Which types of cubic operator raise the lower bound

Example 1: V(NH)N with its V–N2 bond stretched to 3.35 Å (singlet), in the valence orbitals of 6-31G

V(NH)N, linear at the metal, with its V–N2 bond stretched from 1.68 to 3.35 Å. Its nuclei are fixed at these points, in Å:
V 0 0 0.441
N2 0 0 −2.909
H 0 0 −3.929
N4 0 0 2.021
We keep 16 electrons in 15 localized RHF/6-31G valence orbitals, freeze 22 core electrons and leave out everything beyond the span of the intrinsic atomic orbitals (built on a minimal ANO-RCC basis, with no 4p shell on V). Filled in Hartree–Fock: 1 = σ(V–N4), 2 = πy(V–N4), 3 = πx(V–N4), 4 = sp(N2), 5 = σ(N2–H), 6 = px(N2) + px(N4), 7 = py(N2) + py(N4), 8 = s(N4). Empty: 9 = s(V), 10 = dxy(V), 11 = dx²−y²(V), 12 = πy*(N2–V–N4), 13 = πx*(N2–V–N4), 14 = σ*(V–N4), 15 = σ*(N2–H).

H is the Hamiltonian in these orbitals, defined by its integrals rounded to doubles, and E₀ is its lowest singlet energy, in this finite basis and not the continuum. Energies are in millihartree, measured from the Hartree–Fock energy, rounded to −1051.56308 hartree. Hartree–Fock means the solution that our iterations reach, which need not be the lowest. Bounds are proved, rounding errors included, and other numbers are only computed. The bounds are rounded outwards, and the windows between them come from the printed numbers, as do percentages. A solve can stop short of its optimum, usually by under 0.1 millihartree, so two solves of the same program can differ slightly.

A lower bound L comes from a semidefinite program that writes H − L as a sum of squares, plus terms that vanish at this electron number and spin. The P, Q and G conditions supply the squares O†O in which O is a sum of terms a_p a_q (P), of terms a†_p a†_q (Q), or of terms a†_p a_q and a constant (G). The T2′ condition supplies (C + u)†(C + u) + (C + v)(C + v)†, whose three-body parts cancel. Here C is a sum of cubic terms a†_p a_q a_r, and u and v are sums of single annihilators. We use the doublet part of T2′, in which C has spin ½ and is a sum of terms E_pq a_r, where E_pq = a†_p↑ a_q↑ + a†_p↓ a_q↓. The dual program minimizes the energy over one- and two-electron density matrices that give the vanishing terms a zero mean and no allowed square a negative one. No real state need have these relaxed density matrices. A square's mean is a quadratic form in its coefficients, so each condition says that this form's matrix has no negative eigenvalue. To write it, we normal-order the terms with respect to Hartree–Fock, and count distinct products of spin-orbital operators as orthonormal.

An upper bound comes from a trial state, for which we try two or more choices of orbitals and starting point, suggested by a rough solve with T2′, and keep the most promising. Apart from the bound, we compute the state's second-order perturbation correction, from a random sample of its terms if there are too many to sum.

A selected-CI trial state of about 1 million determinants in natural orbitals gives E₀ ≤ −501.9, and second-order perturbation theory would lower its energy by less than 0.01. P, Q and G give E₀ ≥ −584.8, so the window between the bounds is 82.9 wide.

The whole T2′ matrix has rows for 15³ = 3375 index triples pqr. It gives E₀ ≥ −536.7, a window of 34.8. We now build it up by type, with u and v ranging over all orbitals. We sort the orbitals into classes: c = 6, 7, 10–13 (most correlated, with an occupation in the trial state more than 0.3 from Hartree–Fock's); f = 1–5, 8 (other filled); e = 9, 14, 15 (other empty). A pattern such as e†ce stands for the terms a†_p a_q a_r with p in e, one of q and r in c and the other in e. Each round tries adding each of several patterns, and keeps the one that gains most per new triple. We stop after 11 rounds, or sooner if we have 94% of the whole matrix's gain or fewer than three candidates.

Before trying a change, we find the lowest and the fifth-lowest eigenvalue of the enlarged T2′ matrix at the present relaxed density matrices, in thousandths. A negative eigenvalue is a violation, and any above −0.05 is shown as 0.

We consider the patterns with a class for every index. A round's candidates are those that hold under 45% of all triples and would add something, counting as one any that would add the same triples. If that makes 20 or more, we cut them down to those that would add at least 10% to our triples, or at least 2% of all triples. If there are more than twelve candidates, we make a quick estimate of the lowest eigenvalue with each, and try the seven with the lowest ratio of that to (new triples)^0.6, and four others at random.

Round 1. We try 11 of the 18 candidates.
pattern | new triples | lowest eigenvalue | fifth
c†cc | 216 | −24.2 | −11.1
c†cf | 432 | −13.7 | −7.0
c†ce | 216 | −6.1 | −1.1
c†ff | 216 | 0 | 0
c†fe | 216 | −3.0 | −1.0
c†ee | 54 | 0 | 0
f†ff | 216 | −2.9 | 0
e†cf | 216 | −2.3 | 0
e†ce | 108 | −2.4 | 0
e†fe | 108 | −3.2 | −0.5
e†ee | 27 | −2.3 | 0
Gains (here and below, from the unrounded bounds), largest first: c†cc 0.58, e†fe 0.55, c†cf 0.27, c†ce 0.13, c†fe 0.07, e†ce 0.02, f†ff 0.01, e†ee 0.01, c†ff 0.00, c†ee 0.00, e†cf 0.00.
We add e†fe, which makes 108 triples and gives E₀ ≥ −584.2, a window of 82.3.

Round 2, with e†fe. We try 11 of the 17 candidates.
pattern | new triples | lowest eigenvalue | fifth
c†cc | 216 | −27.4 | −12.5
c†cf | 432 | −13.6 | −9.2
c†ce | 216 | −6.7 | −3.4
c†ff | 216 | −0.7 | 0
f†cc | 216 | −8.4 | −0.1
f†ff | 216 | −4.9 | −1.6
f†fe | 216 | −3.9 | −1.8
f†ee | 54 | −2.1 | −0.2
e†cf | 216 | −2.3 | −0.1
e†ce | 108 | −4.5 | −0.1
e†ee | 27 | −1.9 | −0.3
Gains, largest first: c†ce 1.5, f†ff 1.1, c†cc 0.80, f†fe 0.80, c†cf 0.59, f†cc 0.56, f†ee 0.23, e†ee 0.08, e†ce 0.05, c†ff 0.02, e†cf 0.01.
We add c†ce, which makes 324 triples and gives E₀ ≥ −582.7, a window of 80.8.

Round 3, with e†fe and c†ce. We try 11 of the 16 candidates.
pattern | new triples | lowest eigenvalue | fifth
c†cc | 216 | −35.8 | −17.4
c†cf | 432 | −18.4 | −17.3
c†ff | 216 | −4.2 | −0.4
c†fe | 216 | −17.4 | −4.7
f†cc | 216 | −17.7 | −2.8
f†ce | 216 | −9.9 | −1.5
f†fe | 216 | −8.7 | −7.1
f†ee | 54 | −2.7 | −1.1
e†cc | 108 | −10.3 | −2.0
e†ce | 108 | −4.2 | −1.3
e†ee | 27 | −6.6 | −0.8
Gains, largest first: c†cf 2.6, f†fe 2.5, f†cc 2.1, c†cc 1.8, f†ee 1.5, f†ce 1.1, c†fe 0.95, e†cc 0.71, e†ee 0.59, c†ff 0.28, e†ce 0.19.
We add f†ee, which makes 378 triples and gives E₀ ≥ −581.2, a window of 79.3.

Round 4, with e†fe, c†ce and f†ee. We try 11 of the 15 candidates.
pattern | new triples | lowest eigenvalue | fifth
c†cc | 216 | −37.2 | −17.5
c†cf | 432 | −19.3 | −17.9
c†ff | 216 | −5.1 | −0.2
c†fe | 216 | −16.3 | −5.1
c†ee | 54 | −1.2 | −0.1
f†cc | 216 | −18.5 | −3.4
f†cf | 432 | −10.6 | −3.9
f†ce | 216 | −15.4 | −1.4
e†cc | 108 | −6.7 | −1.7
e†cf | 216 | −6.8 | −0.6
e†ee | 27 | −7.3 | −0.9
Gains, largest first: c†cf 2.8, f†cc 2.6, c†cc 1.8, f†cf 1.7, f†ce 1.6, c†fe 1.1, e†ee 0.77, e†cc 0.62, e†cf 0.30, c†ff 0.24, c†ee 0.02.
We add e†ee, which makes 405 triples and gives E₀ ≥ −580.5, a window of 78.6.

Round 5, with e†fe, c†ce, f†ee and e†ee. We try 11 of the 14 candidates.
pattern | new triples | lowest eigenvalue | fifth
c†cc | 216 | −35.0 | −16.2
c†cf | 432 | −19.8 | −17.3
c†ff | 216 | −11.1 | −0.3
c†fe | 216 | −16.8 | −5.3
f†cc | 216 | −17.5 | −3.6
f†ce | 216 | −14.5 | −1.4
f†ff | 216 | −6.5 | −2.1
f†fe | 216 | −7.5 | −4.8
e†cc | 108 | −6.9 | −1.9
e†ce | 108 | −3.0 | −0.5
e†ff | 108 | −3.8 | −0.1
Gains, largest first: c†cf 3.3, f†cc 2.7, f†ff 2.7, f†fe 2.5, f†ce 2.2, c†cc 1.9, c†fe 1.2, e†cc 0.66, c†ff 0.61, e†ff 0.25, e†ce 0.06.
We add f†cc, which makes 621 triples and gives E₀ ≥ −577.8, a window of 75.9.

Round 6, with e†fe, c†ce, f†ee, e†ee and f†cc. We try 11 of the 13 candidates.
pattern | new triples | lowest eigenvalue | fifth
c†cc | 216 | −34.0 | −22.0
c†cf | 432 | −24.3 | −18.3
c†ff | 216 | −10.4 | −0.5
c†fe | 216 | −12.4 | −5.1
c†ee | 54 | −3.2 | −0.1
f†ce | 216 | −17.0 | −3.7
f†fe | 216 | −6.4 | −5.0
e†cc | 108 | −7.8 | −4.1
e†cf | 216 | −9.1 | −2.8
e†ce | 108 | −10.3 | −0.6
e†ff | 108 | −2.2 | −0.6
Gains, largest first: c†cf 4.2, f†ce 3.8, c†cc 3.7, f†fe 2.6, c†fe 1.5, e†cc 1.0, e†ce 0.77, c†ff 0.73, e†cf 0.66, e†ff 0.35, c†ee 0.19.
We add f†ce, which makes 837 triples and gives E₀ ≥ −573.9, a window of 72.0.

Round 7, with e†fe, c†ce, f†ee, e†ee, f†cc and f†ce.
pattern | new triples | lowest eigenvalue | fifth
c†cc | 216 | −31.3 | −23.8
c†cf | 432 | −18.2 | −15.7
c†ff | 216 | −7.2 | −0.1
c†fe | 216 | −6.3 | −3.8
c†ee | 54 | −4.1 | −0.1
f†cf | 432 | −10.0 | −5.2
f†ff | 216 | −3.4 | −2.2
f†fe | 216 | −9.4 | −4.8
e†cc | 108 | −9.4 | −1.9
e†cf | 216 | −7.2 | −2.5
e†ce | 108 | −5.7 | −1.2
e†ff | 108 | −1.7 | −0.4
Gains, largest first: c†cc 4.8, c†cf 4.0, f†cf 3.3, f†fe 3.3, f†ff 2.0, c†fe 1.2, e†cc 1.2, e†ce 0.77, c†ff 0.71, e†cf 0.70, e†ff 0.37, c†ee 0.33.
We add c†cc, which makes 1053 triples and gives E₀ ≥ −569.1, a window of 67.2.

Round 8, with e†fe, c†ce, f†ee, e†ee, f†cc, f†ce and c†cc.
pattern | new triples | lowest eigenvalue | fifth
c†cf | 432 | −30.5 | −14.9
c†ff | 216 | −19.5 | −1.1
c†fe | 216 | −6.2 | −4.1
c†ee | 54 | −3.8 | −0.2
f†cf | 432 | −22.0 | −14.1
f†ff | 216 | −3.9 | −2.9
f†fe | 216 | −11.5 | −6.4
e†cc | 108 | −11.4 | −3.1
e†cf | 216 | −8.0 | −3.3
e†ce | 108 | −12.2 | −4.2
e†ff | 108 | −5.9 | −0.4
Gains, largest first: f†cf 7.3, c†cf 6.8, f†fe 4.8, f†ff 2.4, c†ff 2.2, e†ce 1.9, c†fe 1.6, e†cc 1.5, e†cf 1.1, e†ff 0.74, c†ee 0.40.
We add f†fe, which makes 1269 triples and gives E₀ ≥ −564.3, a window of 62.4.

Round 9, with e†fe, c†ce, f†ee, e†ee, f†cc, f†ce, c†cc and f†fe.
pattern | new triples | lowest eigenvalue | fifth
c†cf | 432 | −32.2 | −19.8
c†ff | 216 | −11.0 | −1.1
c†fe | 216 | −5.1 | −2.7
c†ee | 54 | −3.3 | −0.4
f†cf | 432 | −16.8 | −10.5
f†ff | 216 | −4.2 | −2.6
e†cc | 108 | −10.7 | −1.8
e†cf | 216 | −6.0 | −3.0
e†ce | 108 | −11.1 | −4.0
e†ff | 108 | −4.1 | −0.7
Gains, largest first: c†cf 8.3, f†cf 7.8, e†ce 2.5, f†ff 2.2, c†ff 2.0, c†fe 1.9, e†cc 1.3, e†ff 1.3, e†cf 1.0, c†ee 0.42.
We add e†ce, which makes 1377 triples and gives E₀ ≥ −561.8, a window of 59.9.

Round 10, with e†fe, c†ce, f†ee, e†ee, f†cc, f†ce, c†cc, f†fe and e†ce.
pattern | new triples | lowest eigenvalue | fifth
c†cf | 432 | −28.6 | −17.9
c†ff | 216 | −9.6 | −0.9
c†fe | 216 | −3.8 | −2.8
c†ee | 54 | −3.3 | −0.4
f†cf | 432 | −14.7 | −9.9
f†ff | 216 | −4.9 | −2.5
e†cc | 108 | −7.9 | −1.4
e†cf | 216 | −4.5 | −1.9
e†ff | 108 | −3.2 | −0.4
Gains, largest first: c†cf 8.0, f†cf 6.2, f†ff 2.5, c†ff 2.3, c†fe 1.8, e†cc 1.4, e†cf 1.4, e†ff 0.99, c†ee 0.39.
We add c†cf, which makes 1809 triples and gives E₀ ≥ −553.8, a window of 51.9.

Round 11, with e†fe, c†ce, f†ee, e†ee, f†cc, f†ce, c†cc, f†fe, e†ce and c†cf.
pattern | new triples | lowest eigenvalue | fifth
c†ff | 216 | −9.7 | −3.2
c†fe | 216 | −5.0 | −3.0
c†ee | 54 | −4.4 | −1.2
f†cf | 432 | −16.2 | −8.1
f†ff | 216 | −6.6 | −2.6
e†cc | 108 | −10.1 | −2.7
e†cf | 216 | −7.4 | −1.7
e†ff | 108 | −3.1 | −1.5
Gains, largest first: f†cf 7.5, c†ff 3.9, c†fe 2.4, f†ff 2.2, e†ff 1.8, e†cf 1.6, e†cc 1.2, c†ee 0.44.
We add c†ff, which makes 2025 triples and gives E₀ ≥ −549.9, a window of 48.0.

So 60% of the triples gain 34.9 of the possible 48.1, or 73%.

Example 2: diaziridine with its N3–H7 bond stretched to 1.35 Å, in STO-3G

The definitions and methods carry over from above, with every symbol now referring to this example.

Diaziridine (CH₄N₂, SMILES C1NN1, with its heavy atoms numbered from the left), with its N3–H7 bond stretched from 1.02 to 1.35 Å. Its nuclei are fixed at these points, in Å:
C 0.002 −0.068 0.793
N2 −0.192 0.74 −0.365
N3 0.224 −0.641 −0.494
H4 −0.898 −0.317 1.348
H5 0.887 0.068 1.406
H6 0.603 1.346 −0.568
H7 −0.821 −1.375 −0.933
We keep 18 electrons in 16 localized RHF/STO-3G orbitals, and freeze 6 core electrons. Filled in Hartree–Fock: 1 = σ(C–N2), 2 = σ(C–N3), 3 = σ(C–H4), 4 = σ(C–H5), 5 = sp(N2), 6 = σ(N2–N3), 7 = σ(N2–H6), 8 = sp(N3), 9 = σ(N3–H7). Empty: 10 = σ*(C–N2), 11 = σ*(C–N3), 12 = σ*(C–H4), 13 = σ*(C–H5), 14 = σ*(N2–N3), 15 = σ*(N2–H6), 16 = σ*(N3–H7).

Energies are in millihartree, measured from the Hartree–Fock energy, rounded to −147.06676 hartree.

A selected-CI trial state of about 1 million determinants in localized orbitals gives E₀ ≤ −220.6, and second-order perturbation theory would lower its energy by 0.12. P, Q and G give E₀ ≥ −286.8, so the window between the bounds is 66.2 wide.

The whole T2′ matrix has rows for 16³ = 4096 index triples pqr. It gives E₀ ≥ −222.9, a window of 2.3. We now build it up by type, with u and v ranging over all orbitals. We sort the orbitals into classes: n = 5, 8 (filled, on one atom); f = 1–4, 6, 7, 9 (other filled); e = 10–16 (empty). A pattern such as e†ne stands for the terms a†_p a_q a_r with p in e, one of q and r in n and the other in e.

We consider the patterns with a class for every index.

Round 1. We try 11 of the 18 candidates.
pattern | new triples | lowest eigenvalue | fifth
n†nn | 8 | 0 | 0
n†nf | 56 | 0 | 0
n†ff | 98 | 0 | 0
n†fe | 196 | −1.2 | −0.2
f†nn | 28 | 0 | 0
f†ff | 343 | −4.4 | −2.6
f†fe | 686 | −8.5 | −7.1
f†ee | 343 | −15.9 | −8.2
e†ff | 343 | −12.8 | −1.8
e†fe | 686 | −8.9 | −6.7
e†ee | 343 | −3.4 | −2.3
Gains (here and below, from the unrounded bounds), largest first: f†ee 14.3, e†fe 9.7, f†fe 8.5, e†ff 6.1, f†ff 0.34, e†ee 0.12, n†fe 0.05, n†nn 0.01, n†nf 0.01, n†ff 0.01, f†nn 0.01.
We add f†ee, which makes 343 triples and gives E₀ ≥ −272.5, a window of 51.9.

Round 2, with f†ee. We try 11 of the 17 candidates.
pattern | new triples | lowest eigenvalue | fifth
n†nn | 8 | −4.5 | −0.1
n†nf | 56 | −4.4 | −1.8
n†ff | 98 | −4.2 | −1.6
n†ee | 98 | −10.6 | −5.3
f†nn | 28 | −0.3 | −0.1
f†nf | 196 | −5.2 | −1.9
f†ne | 196 | −2.5 | −1.5
f†ff | 343 | −6.6 | −4.8
e†ne | 196 | −5.7 | −2.2
e†fe | 686 | −9.1 | −7.9
e†ee | 343 | −5.2 | −3.7
Gains, largest first: e†fe 13.7, n†ee 13.0, f†ff 3.3, n†nf 3.2, e†ee 3.2, e†ne 2.8, n†ff 2.0, n†nn 1.6, f†nf 0.88, f†ne 0.73, f†nn 0.05.
We add n†nn, which makes 351 triples and gives E₀ ≥ −270.9, a window of 50.3.

Round 3, with f†ee and n†nn. We try 11 of the 16 candidates.
pattern | new triples | lowest eigenvalue | fifth
n†nf | 56 | −5.3 | −2.2
n†ne | 56 | −3.3 | −1.2
n†ff | 98 | −5.0 | −1.4
n†fe | 196 | −3.4 | −2.0
n†ee | 98 | −7.1 | −4.6
f†nn | 28 | −2.4 | −0.2
f†nf | 196 | −4.7 | −1.8
f†ff | 343 | −7.3 | −4.8
e†nn | 28 | −1.7 | 0
e†ne | 196 | −5.4 | −2.4
e†ff | 343 | −3.2 | −0.2
Gains, largest first: n†ee 11.6, n†nf 3.4, f†ff 3.4, e†ne 2.3, n†ff 1.9, n†ne 1.4, e†ff 1.3, n†fe 1.2, f†nn 0.74, f†nf 0.74, e†nn 0.16.
We add n†ee, which makes 449 triples and gives E₀ ≥ −259.3, a window of 38.7.

Round 4, with f†ee, n†nn and n†ee. We try 11 of the 15 candidates.
pattern | new triples | lowest eigenvalue | fifth
n†nf | 56 | −3.1 | −1.3
n†ne | 56 | −2.1 | −1.2
n†ff | 98 | −1.5 | −0.7
f†nf | 196 | −4.2 | −1.8
f†ne | 196 | −3.9 | −2.0
f†ff | 343 | −7.1 | −4.8
e†nf | 196 | −0.2 | 0
e†ne | 196 | −3.3 | −1.7
e†ff | 343 | −3.3 | −0.2
e†fe | 686 | −9.8 | −7.8
e†ee | 343 | −6.7 | −4.2
Gains, largest first: e†fe 11.2, e†ee 4.8, f†ff 3.1, n†nf 1.6, e†ff 1.6, e†ne 1.5, n†ne 1.3, f†ne 1.2, f†nf 1.0, n†ff 0.47, e†nf 0.17.
We add n†nf, which makes 505 triples and gives E₀ ≥ −257.7, a window of 37.1.

Round 5, with f†ee, n†nn, n†ee and n†nf. We try 11 of the 14 candidates.
pattern | new triples | lowest eigenvalue | fifth
n†ne | 56 | −1.4 | −0.7
n†ff | 98 | −0.5 | −0.4
n†fe | 196 | −1.5 | −1.0
f†nn | 28 | −0.6 | −0.2
f†ne | 196 | −3.0 | −1.9
f†ff | 343 | −8.0 | −5.3
f†fe | 686 | −8.4 | −7.0
e†nf | 196 | −0.1 | 0
e†ff | 343 | −3.7 | −0.3
e†fe | 686 | −10.3 | −7.4
e†ee | 343 | −6.7 | −4.1
Gains, largest first: e†fe 10.6, f†fe 7.6, e†ee 4.8, f†ff 3.8, e†ff 2.1, n†fe 1.3, n†ne 1.2, f†ne 1.2, n†ff 0.37, f†nn 0.18, e†nf 0.12.
We add n†ne, which makes 561 triples and gives E₀ ≥ −256.6, a window of 36.0.

Round 6, with f†ee, n†nn, n†ee, n†nf and n†ne. We try 11 of the 13 candidates.
pattern | new triples | lowest eigenvalue | fifth
n†ff | 98 | −0.5 | −0.3
f†nn | 28 | −0.4 | −0.1
f†ne | 196 | −2.8 | −1.8
f†ff | 343 | −8.0 | −5.3
f†fe | 686 | −8.5 | −6.9
e†nn | 28 | −0.1 | 0
e†nf | 196 | −0.2 | 0
e†ne | 196 | −2.3 | −1.4
e†ff | 343 | −5.1 | −0.9
e†fe | 686 | −10.8 | −7.5
e†ee | 343 | −6.6 | −4.1
Gains, largest first: e†fe 10.7, f†fe 8.8, e†ee 5.0, f†ff 3.8, e†ff 3.1, e†ne 1.1, f†ne 0.71, n†ff 0.32, f†nn 0.16, e†nf 0.16, e†nn 0.09.
We add e†fe, which makes 1247 triples and gives E₀ ≥ −245.9, a window of 25.3.

Round 7, with f†ee, n†nn, n†ee, n†nf, n†ne and e†fe.
pattern | new triples | lowest eigenvalue | fifth
n†ff | 98 | −0.9 | −0.5
n†fe | 196 | −2.1 | −1.4
f†nn | 28 | −0.7 | −0.2
f†nf | 196 | −1.9 | −1.2
f†ne | 196 | −1.4 | −0.7
f†ff | 343 | −2.7 | −1.9
f†fe | 686 | −4.6 | −3.9
e†nn | 28 | −0.1 | 0
e†nf | 196 | −0.3 | −0.2
e†ne | 196 | −2.6 | −1.6
e†ff | 343 | −6.4 | −3.5
e†ee | 343 | −4.4 | −2.2
Gains, largest first: f†fe 7.4, e†ff 4.5, e†ee 4.0, e†ne 2.4, f†ff 2.2, n†fe 2.0, f†nf 1.8, n†ff 0.70, f†nn 0.63, f†ne 0.58, e†nf 0.45, e†nn 0.12.
We add f†nn, which makes 1275 triples and gives E₀ ≥ −245.3, a window of 24.7.

Round 8, with f†ee, n†nn, n†ee, n†nf, n†ne, e†fe and f†nn.
pattern | new triples | lowest eigenvalue | fifth
n†ff | 98 | −0.8 | −0.5
n†fe | 196 | −2.0 | −1.3
f†nf | 196 | −2.0 | −1.3
f†ne | 196 | −1.3 | −0.7
f†ff | 343 | −2.7 | −1.9
f†fe | 686 | −4.6 | −3.7
e†nn | 28 | −0.1 | 0
e†nf | 196 | −0.3 | −0.2
e†ne | 196 | −2.4 | −1.5
e†ff | 343 | −6.3 | −3.5
e†ee | 343 | −4.3 | −2.3
Gains, largest first: f†fe 7.1, e†ff 4.5, e†ee 4.1, f†ff 2.3, e†ne 2.3, n†fe 1.9, f†nf 1.8, n†ff 0.70, f†ne 0.62, e†nf 0.47, e†nn 0.14.
We add e†ff, which makes 1618 triples and gives E₀ ≥ −240.8, a window of 20.2.

Round 9, with f†ee, n†nn, n†ee, n†nf, n†ne, e†fe, f†nn and e†ff.
pattern | new triples | lowest eigenvalue | fifth
n†ff | 98 | −0.8 | −0.5
n†fe | 196 | −2.2 | −1.4
f†nf | 196 | −1.8 | −1.0
f†ne | 196 | −1.9 | −0.9
f†ff | 343 | −2.8 | −2.1
f†fe | 686 | −3.8 | −2.9
e†nn | 28 | −1.0 | −0.1
e†nf | 196 | −2.6 | −1.1
e†ne | 196 | −2.0 | −1.2
e†ee | 343 | −2.8 | −1.7
Gains, largest first: f†fe 5.8, f†ff 3.7, e†nf 3.3, e†ee 3.1, n†fe 2.9, f†ne 2.4, e†ne 1.7, f†nf 1.5, e†nn 0.81, n†ff 0.67.
We add e†nn, which makes 1646 triples and gives E₀ ≥ −240.0, a window of 19.4.

Round 10, with f†ee, n†nn, n†ee, n†nf, n†ne, e†fe, f†nn, e†ff and e†nn.
pattern | new triples | lowest eigenvalue | fifth
n†ff | 98 | −0.8 | −0.5
n†fe | 196 | −2.1 | −1.3
f†nf | 196 | −1.6 | −1.0
f†ne | 196 | −1.7 | −0.8
f†ff | 343 | −3.0 | −2.1
f†fe | 686 | −3.7 | −2.9
e†nf | 196 | −3.1 | −1.4
e†ne | 196 | −2.0 | −1.1
e†ee | 343 | −2.8 | −1.8
Gains, largest first: f†fe 6.1, e†nf 4.1, f†ff 3.9, e†ee 2.9, n†fe 2.7, f†ne 2.2, e†ne 1.7, f†nf 1.4, n†ff 0.67.
We add e†nf, which makes 1842 triples and gives E₀ ≥ −235.9, a window of 15.3.

Round 11, with f†ee, n†nn, n†ee, n†nf, n†ne, e†fe, f†nn, e†ff, e†nn and e†nf.
pattern | new triples | lowest eigenvalue | fifth
n†ff | 98 | −0.9 | −0.5
n†fe | 196 | −1.7 | −1.2
f†nf | 196 | −1.3 | −0.8
f†ne | 196 | −1.0 | −0.6
f†ff | 343 | −3.5 | −2.6
f†fe | 686 | −3.8 | −3.1
e†ne | 196 | −2.6 | −1.3
e†ee | 343 | −3.3 | −2.4
Gains, largest first: f†fe 5.8, f†ff 5.4, e†ee 2.2, n†fe 1.9, e†ne 1.5, f†nf 1.4, f†ne 0.87, n†ff 0.67.
We add f†ff, which makes 2185 triples and gives E₀ ≥ −230.6, a window of 10.0.

So 53% of the triples gain 56.2 of the possible 63.9, or 88%.